First hole band in a continuum model of twisted bilayer MoSe₂ at 1.5°, with a 40 meV bias

Take a moiré period of 12.6 nm and a mass of 0.6 mₑ, rounded so that a wave p = (h, j), in reciprocal vectors 60° apart, costs 21|p|² = 21(h² + hj + j²) meV. Summing over g = (1, 0), (−1, 1), (0, −1), and with illustrative couplings, one valley's holes see −22 Σ cos(g·r + 90°) + 20 in layer 1 and −22 Σ cos(g·r − 90°) − 20 in layer 2. Tunnelling out of layer 2 multiplies by −18 Σ exp(iq·r), over q = (−1/3, −1/3), (2/3, −1/3), (−1/3, 2/3). Bloch vector k has p = k + G + K in layer 1 and k + G − K in layer 2, with K = (1/3, 1/3). G is any reciprocal vector. With bands E₁(k) ≤ E₂(k) ≤ …, bound the first one's width W and the gap Δ = min E₂ − max E₁, and test whether the band is topological.

Bounds not marked as approximate are rounded outwards (lower ones down, upper ones up), scaled squared distances up and margins down. Percentages and bounds on W and Δ come from the printed numbers.

The potential is at least −77.2 and the tunnelling at most 54 in norm, so H ≥ 21|p|² − 131.2. Using that on the waves beyond a cutoff, in the Schur complement, gives a lower matrix to set against Ritz's. At Γ and ±K, combine each wave with its turns by 120°, which takes (1, 0) to (−1, 1), and by 240°, weighted by 1, ωᵐ and ω²ᵐ, with ω = exp(2πi/3). H conserves this rotation index m, and the waves with |p|² ≤ 1/3 give these small matrices:

k | m | layer: diagonal entry | size of coupling | lowest level ≤ | with more waves
Γ | 0 | 1: 7 + 20 − 22 cos 90° = 27; 2: 7 − 20 − 22 cos 90° = −13 | 36 | −34.18 | [−40.81, −40.80]
Γ | 1 | 1: 7 + 20 − 22 cos 210° ≈ 46.05; 2: 7 − 20 − 22 cos 210° ≈ 6.05 | 18 | −0.85 | [−29.73, −29.72]
Γ | 2 | 1: 7 + 20 − 22 cos 330° ≈ 7.95; 2: 7 − 20 − 22 cos 330° ≈ −32.05 | 18 | −38.95 | [−48.44, −48.43]
K | 0 | 1: 7 + 20 − 22 cos 90° = 27; 2: −20 | 18√3 | −35.54 | [−49.84, −49.83]
K | 1 | 1: 7 + 20 − 22 cos 330° ≈ 7.95 | – | 7.95 | [−26.59, −26.58]
K | 2 | 1: 7 + 20 − 22 cos 210° ≈ 46.053 | – | 46.06 | [−27.97, −27.96]
−K | 0 | 1: 20; 2: 7 − 20 − 22 cos 90° = −13 | 18√3 | −31.77 | [−41.34, −41.33]
−K | 1 | 2: 7 − 20 − 22 cos 330° ≈ −32.05 | – | −32.05 | [−48.36, −48.35]
−K | 2 | 2: 7 − 20 − 22 cos 210° ≈ 6.053 | – | 6.06 | [−28.73, −28.72]

In the whole zone |k| ≤ 1/√3, and one lower matrix serves for all levels below −34 if the omitted waves lie higher:

waves | omitted waves at least | upper − lower for E₁ and E₂ at the corners
24 | 21(√(13/3) − 1/√3)² − 131.2 ≈ −84 | no bound
42 | 21(√(19/3) − 1/√3)² − 131.2 ≈ −52 | no bound
72 | 21(√(31/3) − 1/√3)² − 131.2 ≈ 15 | up to about 0.037
108 | 21(√(49/3) − 1/√3)² − 131.2 ≈ 121 | up to about 0.00024

The rotations and a mirror with complex conjugation leave 1/6 of the zone, a triangle with corners Γ = (0, 0), K′ = (2/3, −1/3) and K = (1/3, 1/3) (K′ is equivalent to −K). Cut it into cells, and let μ ≤ E₁ be the lower matrix's least eigenvalue. For any point c, μ − 21|k − c|² is concave in k, so its least value at the corners bounds the whole cell. With rounded entries, four triangles give E₁ ≥ −50.64:

corners | μ there | c | 21 × squared distance to c | least difference
Γ, (1/3, −1/6), (1/6, 1/6) | −48.44, −48.61, −49.15 | (0.18, 0.05) | 0.93, 0.79, 0.26 | −49.41
(1/6, 1/6), (1/3, −1/6), K | −49.15, −48.61, −49.84 | (0.33, 0.14) | 0.49, 1.96, 0.80 | −50.64
(1/3, −1/6), (1/2, 0), K | −48.61, −49.14, −49.84 | (0.33, 0.14) | 1.96, 0.52, 0.80 | −50.64
(1/3, −1/6), K′, (1/2, 0) | −48.61, −48.36, −49.14 | (0.48, −0.09) | 0.82, 1.03, 0.22 | −49.43

From above, freeze each cell's lowest state at its centre. Its energy is convex in k, so the corners prove E₁ ≤ −47.01:

corners | frozen state's energy there
Γ, (1/3, −1/6), (1/6, 1/6) | −47.71, −48.03, −48.39
(1/6, 1/6), (1/3, −1/6), K | −49.01, −47.02, −48.87
(1/3, −1/6), (1/2, 0), K | −47.01, −49.00, −48.89
(1/3, −1/6), K′, (1/2, 0) | −48.01, −47.60, −48.37

E₂ is bounded from below like E₁, after adding to the lower matrix a large multiple of the projector on the centre's lowest state, which has rank one. Conversely, E₁ ≤ −49.83325 at K, E₁ ≥ −48.35494 at −K and E₂ ≤ −41.33570 at −K, so Δ ≤ 7.01924 and W ≥ 1.47831. The slack is the distance to that, as a share of it. Now bisect the worst cell repeatedly, each half keeping its parent's bound if that is better. Here the corner values and distances aren't rounded.

triangles, at most | min E₁ ≥ | max E₁ ≤ | min E₂ ≥ | W ≤ | slack | time
4 | −50.61 | −47.01 | −41.77 | 3.60 | 144% | 0.3 s
16 | −49.84 | −48.15 | −41.34 | 1.69 | 14% | 1.4 s
64 | −49.83336 | −48.35467 | −41.33664 | 1.47869 | 0.026% | 3.7 s

So 1.47831 ≤ W ≤ 1.47869 and 7.01803 ≤ Δ ≤ 7.01924 meV. The band is isolated, with Δ/W ≥ 4.7, and has m = 2, 0 and 1 at Γ, K and −K. Up to sign, their sum is the Chern number modulo 3, so that is a multiple of 3, perhaps zero.

As the bias (half of which is added to layer 1, and half taken from the last layer) varies from its 40 meV, these are the lowest state's m and the least margin by which it lies below the next:

bias | Γ | K | −K
0 | 0, by 2.7 | 0, by 7.4 | 0, by 7.4
5 | 0, by 2.1 | 0, by 10 | 0, by 5.0
15 | 2, by 0.64 | 0, by 11 | 0, by 0.85
40 | 2, by 7.6 | 0, by 13 | 1, by 7.0
80 | 2, by 14 | 0, by 20 | 1, by 14

So bands 1 and 2 touch at Γ between 5 and 15, and at −K between 15 and 40.